Branching on symmetry in a 2-RDM bound: 7 electrons in 7 orbitals of the radical B=N[O] with its B–N–O angle at 135°

The radical BHNO (SMILES B=N[O]), with its B–N–O angle set to 135°. It lies in the xy plane. Bond lengths in Å: B–N 1.26; N–O 1.22. We keep 7 electrons in 7 localized ROHF/6-31G* orbitals of the doublet, and freeze the other 14. Filled in the mean field: 1 = σ(B–N), 2 = πz(B–N–O), 3 = π(B–N). Half filled: 4 = pz(B) − pz(O). Empty: 5 = π*(B–N), 6 = πz*(B–N), 7 = σ*(B–N).

H = Σ h_pq E_pq + ½ Σ (pq|rs)(E_pq E_rs − δ_qr E_ps), where E_pq = a_p†a_q + b_p†b_q, and a and b annihilate up and down electrons. Our bounds are for this finite model, defined by these rounded integrals, with h_pq = h_qp, (pq|rs) = (qp|rs) = (rs|pq) and all others zero. Repulsion integrals under 15 were replaced by their mean field. All energies are in millihartree.
h11 = −4279, h22 = −3400, h33 = −3491, h44 = −2680, h55 = −2512, h66 = −2578, h77 = −2590, h13 = −16, h15 = −5, h17 = 533, h24 = −206, h26 = 521, h35 = 464, h46 = 205, h57 = 8
(11|11) = 784, (11|22) = 529, (11|33) = 591, (11|44) = 374, (11|55) = 470, (11|66) = 489, (11|77) = 654, (22|22) = 514, (22|33) = 485, (22|44) = 444, (22|55) = 368, (22|66) = 417, (22|77) = 470, (33|33) = 594, (33|44) = 362, (33|55) = 430, (33|66) = 428, (33|77) = 519, (44|44) = 592, (44|55) = 296, (44|66) = 331, (44|77) = 348, (55|55) = 454, (55|66) = 413, (55|77) = 457, (66|66) = 454, (66|77) = 470, (77|77) = 594
(12|12) = 68, (13|13) = 90, (14|14) = 25, (15|15) = 26, (16|16) = 26, (17|17) = 127, (23|23) = 23, (24|24) = 117, (26|26) = 89, (27|27) = 24, (35|35) = 101, (36|36) = 18, (37|37) = 36, (46|46) = 57, (56|56) = 19, (57|57) = 44, (67|67) = 43
(11|13) = 32, (11|17) = −124, (11|24) = 112, (11|26) = −94, (11|35) = −76, (11|46) = −18, (22|17) = −88, (22|24) = 16, (22|26) = −99, (22|35) = −83, (22|46) = −60, (33|13) = −16, (33|15) = 23, (33|17) = −97, (33|24) = 66, (33|26) = −104, (33|35) = −117, (33|46) = −37, (44|17) = −39, (44|24) = −127, (44|26) = −21, (44|35) = −45, (44|46) = −92, (44|57) = 15, (55|24) = 63, (55|37) = 15, (55|46) = 25, (66|13) = 17, (66|17) = −27, (66|24) = 69, (66|26) = −31, (66|35) = −18, (66|46) = 17, (77|13) = 37, (77|17) = −84, (77|24) = 92, (77|26) = −62, (77|35) = −43
(12|14) = 40, (12|16) = −18, (12|36) = 18, (12|67) = 45, (13|15) = −16, (13|26) = 20, (13|35) = 41, (13|57) = 40, (14|67) = 29, (15|35) = −17, (15|37) = 17, (16|27) = 22, (16|47) = 15, (17|26) = 79, (17|35) = 78, (17|37) = 25, (17|46) = 49, (24|26) = −25, (24|46) = 45, (26|35) = 71, (26|37) = 19, (26|46) = 45, (27|47) = 15, (35|37) = 24, (35|46) = 47, (37|46) = 15

We want a narrow window on the energy E of the lowest doublet. Does symmetry help more than further positivity conditions? The variational 2-RDM (two-electron reduced density matrix) lower bound, or bootstrap, is a semidefinite program. Its unknowns are the one- and two-body moments (expectation values), and it minimizes ⟨H⟩ under conditions that the true state meets. The moments that it finds, the minimizer, need not be those of any state. They can be taken real, and averaged over spin rotations and the changes of orbitals' signs that leave H unchanged. For an open shell, averaging over rotations makes the program smaller but the bound weaker. We start with the sum rules ⟨N⟩ = 7, ⟨E_pq N⟩ = 7⟨E_pq⟩ and ⟨S²⟩ = ¾, and with ⟨O†O⟩ ≥ 0 for every O that removes two electrons (the P condition), adds two (Q) or moves one (G). Our plan from the start is to branch on a symmetry. In the first step we compare that with some cheap conditions, and then we set a target for the gap. At each later step we try further conditions, going on to larger ones, up to a limit, if none gains much. We shortlist them by their results, and from that list keep the cheapest that meets the target, or else the cheapest that gains at least half as much as the best.

For orbital 1, say, α1 = a1†a1, β1 = b1†b1, α1′ = 1 − α1, n1 = E11, m1 = 2 − n1, S1 is its spin, and z1, s1 and d1 project on zero, single and double occupation. A configuration lists the number of electrons in each orbital. The upper bound comes from a trial state, here the lowest doublet eigenvector, at −14925.899. Its main configurations, with their weights rounded down, are 2221000 93.2%, 2121010 1.3%, 2111110 1.1%, 2201200 0.90%, 2021020 0.55%, 2210110 0.50%. Numbers are computed in floating point unless they are called proved. Proved bounds are rounded outwards. Unproved energies and gains can be off by 1 in their last digit, as we round them so that they add up. Working uses the printed numbers, an expectation value given without working uses the unrounded moments, and a 0 may be a small number rounded.

Step 1. P, Q and G give −14940.057, which leaves a gap of 14.158. We show a few of the moments, rounded, in units of 10⁻³. We mostly pick ones that differ a lot from the trial state's, or that a test below depends on.
moment | meaning | trial state | minimizer
z2 | πz(B–N–O) empty | 7 | 20
m2n6 | holes in πz(B–N–O) times electrons in πz*(B–N) | 58 | 92
S3·S4 | spin correlation of π(B–N) and orbital 4 | 0 | 13
S4·S5 | spin correlation of orbital 4 and π*(B–N) | 0 | 10
S4·S6 | spin correlation of orbital 4 and πz*(B–N) | −5 | −16
E62 | an electron from πz(B–N–O) to πz*(B–N) | −6 | −12
E52E63 | electrons from πz(B–N–O) to π*(B–N) and from π(B–N) to πz*(B–N) | 105 | 141
Against the trial state, the minimizer changes the terms of H that move no electrons by +22.29. Among the others, it saves most on moving an electron from πz(B–N–O) to πz*(B–N) (−6.53), then two electrons from πz(B–N–O) and π(B–N) to π*(B–N) and πz*(B–N) (−3.31), then a pair from σ(B–N) to σ*(B–N) (−2.78).

To find the numbered tests, we scan thousands of simple inequalities at the minimizer, and pick a few that it breaks, favouring short ones with a large estimated gain.

(1) X = α4 + α6 − α2′ takes integer values, so X(X − 1) ≥ 0.
⟨½X(X − 1)⟩ = ⟨α2′ − α2′α4 − α2′α6 + α4α6⟩ = 27 − 19 − 25 + 9 = −8, which is impossible. The trial state gives 0.5.

Erdahl's T2 condition is ⟨O†O + OO†⟩ ≥ 0 for any sum O of products of a creator followed by two annihilators. The three-body terms cancel. T2′ extends T2 by letting each of its two squares add its own single annihilators, on any of the same orbitals, to O. Braces limit O to some orbitals. Three sets in braces give the orbitals for each of O's three factors. Doublet or quartet limits O to that spin. We can ask that a few orbitals have a positive reduced density matrix, with only the electron numbers and spins that the other orbitals can complete. Its higher moments are new unknowns, shared with any other condition on those orbitals.
A condition's cost is its number of Lagrange multipliers: one for an equation or inequality, and r(r + 1)/2 for each spin block with r rows, which makes 3724 for P, Q and G. Its least eigenvalue is that of its matrix at the current minimizer, in the moments' units, with a row for each distinct product of operators. Its gain is the rise in the bound when we add it and solve again. A density matrix has a row for each allowed state. Higher moments are chosen to make the least eigenvalue as large as possible, even where kept conditions share them.
To search for good orbitals for a type of condition, we estimate the gains of many choices, solve with up to three of the most promising, and list the best. Other candidates may just take the orbitals of a numbered test. In all we solve with 9 conditions, and list 4.
condition | cost | least eigenvalue | gain
(1) alone | 1 | – | 1.904
quartet T2 on {2,4,6} | 45 | −16 | 2.850
T2′ on {4,6}†{3}{5} | 81 | −14 | 0.955
density matrix of {2,4,6} | 105 | −1.2 | 4.590

Now consider symmetry. Every term of H changes the number of electrons in {2,4,6} by an even amount, so an eigenstate can be taken to have a definite parity there, which is that of the number of singly occupied orbitals.
{2,4,6} is odd in the trial state, which requires four inequalities. The minimizer does worst on 1 + s2 − s4 − s6 ≥ 0, with ⟨1 + s2 − s4 − s6⟩ = 1000 + 13 − 984 − 32 = −3, which shows that it mixes in the other parity.

We can add the density matrix of such a set with both parities, or branch: solve once with only its even states and once with only its odd ones, and take the lower of the two bounds.
orbitals | both parities | even | odd | gain
{2,4,6} | −14935.467 | −14768.225 | −14935.449 | 4.608
As planned, we branch on {2,4,6}, which gains more than the best of the conditions above, though we put a low cap on their cost. The density matrix with both parities already gives 4.590 of that gain. Adding all of T1 instead, as defined below, would gain 9.755 at a cost of 6958. The even branch is already above the trial state, so only the odd one needs more work, and its gap is 9.550. We set a target of 1.5. From now on, a density matrix keeps only the states that can occur in that branch.

Step 2. The unit is now 10⁻⁴.
moment | meaning | trial state | minimizer
d7 | σ*(B–N) doubly occupied | 23 | 50
m1m2 | holes in σ(B–N) times holes in πz(B–N–O) | 38 | 159
S2·S3 | spin correlation of πz(B–N–O) and π(B–N) | 0 | 62
S5·S6 | spin correlation of π*(B–N) and πz*(B–N) | −1 | 46
E61E72 | electrons from σ(B–N) to πz*(B–N) and from πz(B–N–O) to σ*(B–N) | 74 | −496

T1 is like T2, but for products of three annihilators. The negative eigenvalues of the whole T1 matrix, over spin orbitals, add up to −2168 in those units, with most weight on products of the orbitals 147 (6%), 345 (5%), 156 (5%) and 346 (5%). Those of T2 add up to −9091, led by 2†17 (2%), 2†16 (2%), 3†17 (2%) and 3†16 (2%).

(2) X = β2′ + α7 − α1′ takes integer values, so X(X − 1) ≥ 0.
⟨½X(X − 1)⟩ = ⟨α1′ − α1′β2′ − α1′α7 + β2′α7⟩ = 78 − 51 − 73 + 33 = −13, which is impossible. The trial state gives 9.2. Mixing in 13/22.2 ≈ 59% of the trial state would repair it, so alone it can close at most that much of the gap.

(3) W = 3 S6·S7 + 2 S1·S7 vanishes unless σ*(B–N) has an unpaired electron. If only orbital 6 has one too, W ≥ −9/4, and if only 1 has, W ≥ −3/2. If both have, W is 5/4 in the quartet and −5/4 ± ½√7 in the doublets. So, rounding down, W ≥ −(21/8) s7.
⟨(21/8) s7 + 3 S6·S7 + 2 S1·S7⟩ = (21/8)(64) + 3(−51) + 2(−35) = −55, which is impossible. The trial state gives 79. So alone it can close at most 55/134 ≈ 41% of the gap.

We solve with 27 conditions, and list 12. From a long list like this one we also drop some at random, but never the best of all.
condition | cost | least eigenvalue | gain
(2) alone | 1 | – | 0.112
(3) alone | 1 | – | 0.115
quartet T2 on {2,4,6} | 45 | 12 | 0.000
(2) for every choice of orbitals | 105 | – | 0.175
density matrix of {1,6,7} | 105 | −1.5 | 0.687
quartet T1 on {1,2,4,5,6,7} | 210 | −25 | 0.854
quartet T2 on {1,3,5,7} | 300 | −22 | 1.249
density matrices of {1,2,7}, {1,3,7} and {1,6,7} | 315 | −1.7 | 1.389
doublet T1 on {1,3}{1,6,7}{1,5,6,7} | 351 | −19 | 1.198
quartet T2 on {1,3,4,5,6,7}†{1,6,7}{2,6,7} | 666 | −32 | 1.213
T1 on {1,3,5,6,7} | 875 | −26 | 2.316
density matrix of {1,2,6,7} | 929 | −0.80 | 2.263
We keep quartet T2 on {1,3,5,7}, and the gap falls to 8.301.

Step 3.
moment | meaning | trial state | minimizer
d7 | σ*(B–N) doubly occupied | 23 | 44
m1n7 | holes in σ(B–N) times electrons in σ*(B–N) | 147 | 230
S2·S5 | spin correlation of πz(B–N–O) and π*(B–N) | 0 | −89
S4·S5 | spin correlation of orbital 4 and π*(B–N) | 1 | 63
E61E72 | electrons from σ(B–N) to πz*(B–N) and from πz(B–N–O) to σ*(B–N) | 74 | −402

The negative eigenvalues of T1 add up to −1956, led by 345 (9%), 245 (6%), 346 (5%) and 147 (5%). Those of T2 add up to −7923, led by 4†35 (2%), 6†27 (2%), 2†16 (2%) and 6†17 (2%).

(4) This tests the amplitude for moving a pair from πz*(B–N) to σ*(B–N) with the T1 operators u = a1a7b7 and v = a1a6b6, writing (u,v) for ⟨u†v + vu†⟩.
(u,u) = ⟨α1α7β7 + α1′α7′β7′⟩ = ⟨α1′ − α1′α7 − α1′β7 + α7β7⟩ = 77 − 71 − 44 + 44 = 6
(v,v) = ⟨α1α6β6 + α1′α6′β6′⟩ = ⟨α1′ − α1′α6 − α1′β6 + α6β6⟩ = 77 − 32 − 37 + 94 = 102
(u,v) = ⟨a7†b7†b6a6⟩ = 44
For O = 3u − v, (O,O) = 9(6) + 102 − 6(44) = −108, which is impossible. The trial state gives 97. So alone it can close at most 108/205 ≈ 53% of the gap.

(5) The spin of σ*(B–N) can't pair fully with σ(B–N), orbital 4 and πz*(B–N) at once. They have spin j ≤ 3/2, and its product with a spin ½ is at least −(j + 1)/2. So S7·(S1 + S4 + S6) ≥ −(5/4) s7.
⟨(5/4) s7 + S1·S7 + S4·S7 + S6·S7⟩ = (5/4)(77) + (−41) + (−46) + (−54) ≈ −45, which is impossible. The trial state gives 42. So alone it can close at most 45/87 ≈ 52% of the gap.

We solve with 19 conditions, and list 10.
condition | cost | least eigenvalue | gain
(5) alone | 1 | – | 0.035
(4) alone | 1 | – | 0.214
quartet T1 on {1,2,3,4,6,7} | 210 | −26 | 0.693
quartet T2 on {1,2,6,7} | 300 | −22 | 0.603
density matrices of {1,2,7}, {1,3,7}, {1,5,7} and {1,6,7} | 420 | −1.5 | 1.130
T2 on {1,3,5,7}†{2,4,6}{2,4,6} | 744 | −87 | 1.105
T1 on {1,2,4,6,7} | 875 | −24 | 1.368
T1 on {1,3,5,6,7} | 875 | −18 | 1.292
density matrix of {1,2,6,7} | 929 | −0.72 | 1.838
T2 on {1,2,3,4,5,7}†{1,6}{1,7} | 1074 | −22 | 0.610
We keep the density matrices of {1,2,7}, {1,3,7}, {1,5,7} and {1,6,7}, and the gap falls to 7.171.

Step 4.
moment | meaning | trial state | minimizer
m1n7 | holes in σ(B–N) times electrons in σ*(B–N) | 147 | 203
m2n6 | holes in πz(B–N–O) times electrons in πz*(B–N) | 585 | 695
S4·S5 | spin correlation of orbital 4 and π*(B–N) | 1 | 74
S4·S7 | spin correlation of orbital 4 and σ*(B–N) | −1 | −63
E61E72 | electrons from σ(B–N) to πz*(B–N) and from πz(B–N–O) to σ*(B–N) | 74 | −258
Against the trial state, the minimizer changes the terms of H that move no electrons by +13.13. Among the others, it saves most on moving two electrons from σ(B–N) and πz(B–N–O) to πz*(B–N) and σ*(B–N) (−4.53), then an electron from πz(B–N–O) to πz*(B–N) (−1.89), then an electron from orbital 4 to πz*(B–N) (−1.85).

The negative eigenvalues of T1 add up to −1651, led by 345 (9%), 245 (6%), 346 (6%) and 147 (5%). Those of T2 add up to −6485, led by 4†17 (2%), 4†35 (2%), 6†27 (2%) and 5†45 (2%).

(6) X = α4 + α6 + α7 − α1′ − α2′ takes integer values, so X(X − 1) ≥ 0.
⟨½X(X − 1)⟩ = ⟨α1′ + α2′ + α1′α2′ − α1′α4 − α1′α6 − α1′α7 − α2′α4 − α2′α6 − α2′α7 + α4α6 + α4α7 + α6α7⟩ = 75 + 261 + 19 − 39 − 27 − 65 − 165 − 198 − 28 + 103 + 21 + 21 = −22, which is impossible. The trial state gives 8. So alone it can close at most 22/30 ≈ 73% of the gap.

(7) This tests the amplitude for moving two electrons from σ(B–N) and πz*(B–N) to πz(B–N–O) and σ*(B–N) with the T2 operators u = b4†a1a7, v = b1†a1a6 and w = b1†a2a7.
(u,u) = ⟨α1β4′α7 + α1′β4α7′⟩ = ⟨α7 + α1′β4 − α1′α7 − β4α7⟩ = 81 + 35 − 65 − 63 = −12, which is already impossible
(v,v) = ⟨α1β1′α6 + α1′β1α6′⟩ = ⟨α1′ − α1′β1′ − α1′α6 + β1′α6⟩ = 75 − 34 − 27 + 38 = 52
(w,w) = ⟨β1′α2α7 + β1α2′α7′⟩ = ⟨α2′ − β1′α2′ + β1′α7 − α2′α7⟩ = 261 − 40 + 36 − 28 = 229
(u,v) = ⟨−a6†b4†b1a7⟩ = 11
(u,w) = ⟨−a2†b4†b1a1⟩ = 16
(v,w) = ⟨a2†a7†a6a1⟩ = −92
For O = 4u − 2v − w, (O,O) = 16(−12) + 4(52) + 229 − 16(11) − 8(16) + 4(−92) = −427, which is impossible. The trial state gives 283.

We solve with 21 conditions, and list 11.
condition | cost | least eigenvalue | gain
(6) alone | 1 | – | 0.057
T2 on {1,4}†{1,2}{6,7} | 172 | −22 | 0.063
T2 on {1,3,5,7}†{2,4,6}{2,4,6} | 744 | −75 | 0.883
T1 on {1,2,4,6,7} | 875 | −23 | 0.730
density matrix of {1,2,6,7} | 929 | −0.57 | 1.074
density matrices of {1,2,6,7} and {2,4,6,7} | 1181 | −0.89 | 1.675
T1 on {1,2,3,5,6,7} | 2695 | −30 | 1.423
T2′ on {1,2,6,7} | 2928 | −24 | 0.364
T2′ on {2,3,4,5,6}†{2,3,4}{4,5,6} | 5380 | −89 | 0.710
quartet T2 on {1,2,3,4,7}†{1,3,4,5,6,7}{2,3,4,5,6,7} | 5565 | −40 | 1.526
all of T1 | 6958 | −95 | 3.148
We keep the density matrices of {1,2,6,7} and {2,4,6,7}, and the gap falls to 5.496.

Step 5.
moment | meaning | trial state | minimizer
m1n7 | holes in σ(B–N) times electrons in σ*(B–N) | 147 | 189
S2·S3 | spin correlation of πz(B–N–O) and π(B–N) | 0 | 49
S2·S5 | spin correlation of πz(B–N–O) and π*(B–N) | 0 | −57
E61E47 | electrons from σ(B–N) to πz*(B–N) and from σ*(B–N) to orbital 4 | 0 | −24
E71E62 | electrons from σ(B–N) to σ*(B–N) and from πz(B–N–O) to πz*(B–N) | −985 | −1100

The negative eigenvalues of T1 add up to −1336, led by 345 (9%), 346 (7%), 245 (6%) and 344 (5%). Those of T2 add up to −4928, led by 4†35 (3%), 4†17 (3%), 5†35 (2%) and 5†46 (2%).

(8) This tests the amplitude for moving two electrons from σ(B–N) and πz*(B–N) to πz(B–N–O) and σ*(B–N) with the T2 operators u = b4†a1a7, v = b7†a6a7, w = b1†a1a6 and x = b1†a2a7.
(u,u) = ⟨α1β4′α7 + α1′β4α7′⟩ = ⟨α7 + α1′β4 − α1′α7 − β4α7⟩ = 76 + 23 − 62 − 39 = −2, which is already impossible
(v,v) = ⟨α6α7β7′ + α6′α7′β7⟩ = ⟨β7 + α6α7 − α6β7 − α7β7⟩ = 76 + 13 − 33 − 33 = 23
(w,w) = ⟨α1β1′α6 + α1′β1α6′⟩ = ⟨α1′ − α1′β1′ − α1′α6 + β1′α6⟩ = 72 − 31 − 21 + 29 = 49
(x,x) = ⟨β1′α2α7 + β1α2′α7′⟩ = ⟨α2′ − β1′α2′ + β1′α7 − α2′α7⟩ = 261 − 26 + 33 − 17 = 251
(u,v) = ⟨−a6†b4†b7a1⟩ = 13
(u,w) = ⟨−a6†b4†b1a7⟩ = 14
(u,x) = ⟨−a2†b4†b1a1⟩ = 18
(v,w) = ⟨a1†b7†b1a7⟩ = 29
(v,x) = ⟨−a2†b7†b1a6⟩ = −53
(w,x) = ⟨a2†a7†a6a1⟩ = −83
For O = 4u − 2v − w − x, (O,O) = 16(−2) + 4(23) + 49 + 251 − 16(13) − 8(14) − 8(18) + 4(29) + 4(−53) + 2(−83) = −366, which is impossible. The trial state gives 317. So alone it can close at most 366/683 ≈ 54% of the gap.

A triangle inequality says that the probabilities of an occupation pattern on three spin orbitals and of its opposite have a nonnegative sum.
We solve with 7 conditions, and list 6.
condition | cost | least eigenvalue | gain
(8) alone | 1 | – | 0.069
(8) with any coefficients | 10 | −17 | 0.071
all triangle inequalities | 728 | −6.6 | 0.002
T2 on {1,2,3,4,5,6}†{1,3}{5,6,7} | 3294 | −54 | 0.287
doublet T1 | 6328 | −85 | 1.902
quartet T2 | 10878 | −39 | 1.401
We keep doublet T1, and the gap falls to 3.594.

Step 6.
moment | meaning | trial state | minimizer
m2 | holes in πz(B–N–O) | 454 | 499
m3 | holes in π(B–N) | 468 | 528
n5 | electrons in π*(B–N) | 457 | 515
E53E64 | electrons from π(B–N) to π*(B–N) and from orbital 4 to πz*(B–N) | −1004 | −1165
E71E62 | electrons from σ(B–N) to σ*(B–N) and from πz(B–N–O) to πz*(B–N) | −985 | −1092

The negative eigenvalues of T1 add up to −34, led by 167 (25%), 127 (22%), 156 (15%) and 147 (11%). Those of T2 add up to −485, led by 7†17 (5%), 1†17 (4%), 6†44 (4%) and 5†35 (3%).

We solve with 10 conditions, and list 7.
condition | cost | least eigenvalue | gain
density matrix of {1,3,5,7} | 483 | −0.27 | 0.214
quartet T1 | 630 | −5.1 | 0.068
quartet T2 on {1,2,3,5,6,7} | 4095 | −3.7 | 0.166
all of T1 | 6958 | −5.1 | 0.068
quartet T2 | 10878 | −5.8 | 0.365
T2′ on {1,3,4,5,6,7}†{1,2,5,7}{1,2,3,4,5} | 23670 | −15 | 0.814
all of T2′ | 74781 | −39 | 3.066
We keep all of T2′, and the gap falls to 0.528.

That meets the target. Without branching, the same additions and the density matrix of {2,4,6} with both parities would leave 0.531. For comparison, the odd branch would leave 4.060 with all of T1 at a cost of 6958, or 0.530 with all of T2′ at a cost of 74781.

For the member of the multiplet with Sz = S, which S₊ annihilates, instead of the average over rotations, P, Q and G alone would cost 10675 and leave an energy gap of 6.123.

For the conditions that we kept, the Lagrange multipliers write H as a constant plus terms with nonnegative expectation values (a sum-of-squares certificate, too long to print). Rounding them and the trial state, checking in exact arithmetic and rounding the result outwards proves that the even branch is at least −14768.225, and that −14926.428 ≤ E ≤ −14925.898.
Evaluating the certificate in the trial state shows where the remaining gap is, rounded so as to add up: 0.009 in Q, 0.077 in G, 0.015 in the density matrices of {1,2,6,7} and {2,4,6,7}, 0.014 in doublet T1 and 0.413 in all of T2′. The other conditions have under 0.001 each.